Ground state of 4 logarithmic charges on the interval (−1, 2) beside 3 fixed charges

4 classical unit charges move on the interval (−1, 2), with the pair energy −ln|x − x′|. Each also has the energy U(x) = −ln|x + 1| − (1/2) ln|x| − 3 ln|x − 2|, from a charge 1 fixed at −1, a charge 1/2 fixed at 0 and a charge 3 fixed at 2. Find the lowest energy E₀, and how many charges lie on each side of 0.

Bounds, including the cost of any other n, are rounded outwards (lower ones down, upper ones up). Gaps come from the printed bounds.

With the order fixed, and the number n of charges left of 0, every term is convex, so the energy lies above its tangent plane and a stationary point is that sector's minimum. Following Stieltjes, let y = Π(x − x_i). The force on x_i from the other mobile charges is y″/(2y′), and must equal U′ = −1/(x + 1) − (1/2)/x − 3/(x − 2). So (x³ − x² − 2x)y″ + (9x² + x − 2)y′ vanishes at all 4 zeros of y, and is a multiple of y. The leading power fixes the factor as 48x + λ, with λ still free.

Moving 48xy to the left leaves a tridiagonal eigenvalue problem for λ:
1 ↦ −48x
x ↦ −39x² + x − 2
x² ↦ −28x³ − 8x
x³ ↦ −15x⁴ − 3x³ − 18x²
x⁴ ↦ −8x⁴ − 32x³
The leading minors of λ minus this matrix, by the three-term recursion, are
λ
λ² − λ − 96
λ³ − λ² − 408λ
λ⁴ + 2λ³ − 915λ² − 720λ + 48384
λ⁵ + 10λ⁴ − 1379λ³ − 7560λ² + 238464λ + 387072

The last has 5 real roots. Each gives a y with a different n, as isolating its zeros in interval arithmetic shows, so every sector is covered. Σx and E use the unrounded zeros.
λ | Σx | zeros | n | E, at least
−37.183 | −1.946 | −0.886, −0.644, −0.338, −0.077 | 4 | 0.2917
−16.256 | −0.55 | −0.854, −0.542, −0.164, 1.009 | 3 | −3.4747
−1.568 | 0.429 | −0.816, −0.413, 0.5, 1.157 | 2 | −4.569066
12.606 | 1.374 | −0.751, 0.186, 0.684, 1.255 | 1 | −3.6188
32.4 | 2.693 | 0.085, 0.401, 0.855, 1.353 | 0 | −0.0211
Each sector attains its E, so −4.569066 ≤ E₀ ≤ −4.569065, with n = 2. Any other n costs at least 0.95 more. For n = 2, y ≈ x⁴ − 0.4288x³ − 1.121x² + 0.1529x + 0.1950.

Cluster bounds, for comparison. Averaging over all subsets of m charges, E is 12/(m(m − 1)) times the mean energy of a subset in the weaker field tU, with t = (m − 1)/3. The same equation gives a subset's minimum. The last column is the gap per pair, relative to the unit coupling.
m | t | best positions | minimum | factor | lower bound | gap
2 | 1/3 | −0.722, 0.945 | −1.29726 | 6 | −7.784 | 54%
3 | 2/3 | −0.746, 0.334, 1.15 | −2.60166 | 2 | −5.204 | 11%